The magnetization curve of the spin-(½, 1) Heisenberg dimerized J₁–J₂ chain

Each cell n ∈ ℤ has spins aₙ and bₙ of lengths ½ and 1 (ħ = 1), and

H = H₀ − h Sᶻ_total, with H₀ = Σₙ [aₙ·bₙ + 1.5 bₙ·aₙ₊₁ + 2 (aₙ·aₙ₊₁ + bₙ·bₙ₊₁)].

Bound M, the ground state's Sᶻ per cell, for h ≥ 0.

Bounds on energies, M and h are rounded outwards (lower ones down, upper ones up). Widths come from the printed bounds.

Let e(h) be the ground-state energy per cell. At h = 5.25, the translates of

K = 0.25 a₂·b₂ + 0.75 a₃·b₃ + 0.25 b₁·a₂ + 1.25 b₂·a₃ + 2 a₂·a₃ + b₁·b₂ + b₂·b₃ − 2 aᶻ₂ − 3.25 aᶻ₃ − 1.25 bᶻ₁ − 3 bᶻ₂ − bᶻ₃

add up to H. The lowest sectors of K begin at −5.562 for total Sᶻ = 0 (26 states), −5.928 for 1 (22), −6.022 for 2 (13) and −5.578 for 3 (5). So e(5.25) ≥ −6.022.

Below, L ≤ e comes in the same way from clusters of up to nine spins, with optimized weights. These are separate certificates, which are not printed, and L(5.25) = −5.784 improves on the bound from K. A matrix-product state with ⟨H₀⟩ ≤ ε and magnetization m (both rounded safely) gives e ≤ U = ε − hm, rounded up. Reversing all spins shows that M ≥ 0 for h > 0. A ground state at h is a trial state at h′, so (h′ − h)M ≤ U(h) − L(h′), and the best h′ on each side gives the last column. A cluster certificate proves M = 1.5 for h > 9.295.

h | ε | m | U | L | proved M
0 | −3.9058 | 0 | −3.9058 | −4.035 | within ±0.17
0.75 | −3.8812 | 0.0592 | −3.9256 | −4.065 | 0 to 0.26
1.5 | −3.7698 | 0.1567 | −4.0048 | −4.151 | 0 to 0.36
2.25 | −3.5612 | 0.2678 | −4.1637 | −4.307 | 0.06 to 0.47
3 | −3.2563 | 0.3838 | −4.4077 | −4.54 | 0.17 to 0.58
3.75 | −2.844 | 0.5059 | −4.7411 | −4.859 | 0.28 to 0.70
4.5 | −2.3011 | 0.6373 | −5.1689 | −5.277 | 0.41 to 0.83
5.25 | −1.6092 | 0.7792 | −5.7 | −5.784 | 0.56 to 0.96
6 | −0.8233 | 0.919 | −6.3373 | −6.419 | 0.73 to 1.08
6.75 | −0.0378 | 1.0424 | −7.074 | −7.14 | 0.87 to 1.18
7.5 | 0.7262 | 1.1498 | −7.8973 | −7.959 | 1.00 to 1.26
8.25 | 1.5074 | 1.2489 | −8.796 | −8.838 | 1.11 to 1.36
9 | 2.5594 | 1.3705 | −9.7751 | −9.81 | 1.24 to 1.47
9.75 | 3.75 | 1.5 | −10.875 | −10.875 | 1.5

The trial magnetization rises at every step of this grid until it saturates.

At h = 4.5, the rows 3 and 5.25 give (−4.54 + 5.1689)/1.5 ≤ M ≤ (−5.1689 + 5.784)/0.75. That interval depends on the cluster (a run of sites in the order a₁, b₁, a₂, …) as follows. The row b₁…b₃ beats the −6.022 of K on the same cluster, because K has simple weights in place of the optimal ones.

best of up to three clusters of each length, by the sum of both L | L(3) | L(5.25) | M(4.5) | width, as a part of saturation | time
b₁…a₃ | −5.545 | −6.336 | 0 to 1.5 | 100% | 0.03 s
b₁…b₃ | −4.99 | −5.991 | 0.11 to 1.10 | 66% | 0.07 s
b₁…a₄ | −4.766 | −5.947 | 0.26 to 1.04 | 52% | 0.2 s
b₁…b₄ | −4.661 | −5.846 | 0.33 to 0.91 | 39% | 0.6 s
b₁…a₅ | −4.588 | −5.828 | 0.38 to 0.88 | 33% | 1 s
first table (up to 9 spins) | −4.54 | −5.784 | 0.41 to 0.83 | 28% | 5 s

The rounded table can't prove an exactly flat plateau, but it limits how wide one can be. A state of magnetization M has ⟨H₀⟩ ≥ L + hM for every row of the first table. To be a ground state it must lie at or below every trial energy, which is possible only between the fields listed here for chosen values of M.

M | ⟨H₀⟩ ≥ | lowest h | highest h
0 | −4.035 | 0 | (−3.7698 + 4.035)/0.1567 ≤ 1.70
1/2 | −2.984 | (−2.984 + 3.5612)/(0.5 − 0.2678) ≥ 2.48 | (−1.6092 + 2.984)/(0.7792 − 0.5) ≤ 4.93
1 | −0.39 | (−0.39 + 1.6092)/(1 − 0.7792) ≥ 5.52 | (0.7262 + 0.39)/(1.1498 − 1) ≤ 7.46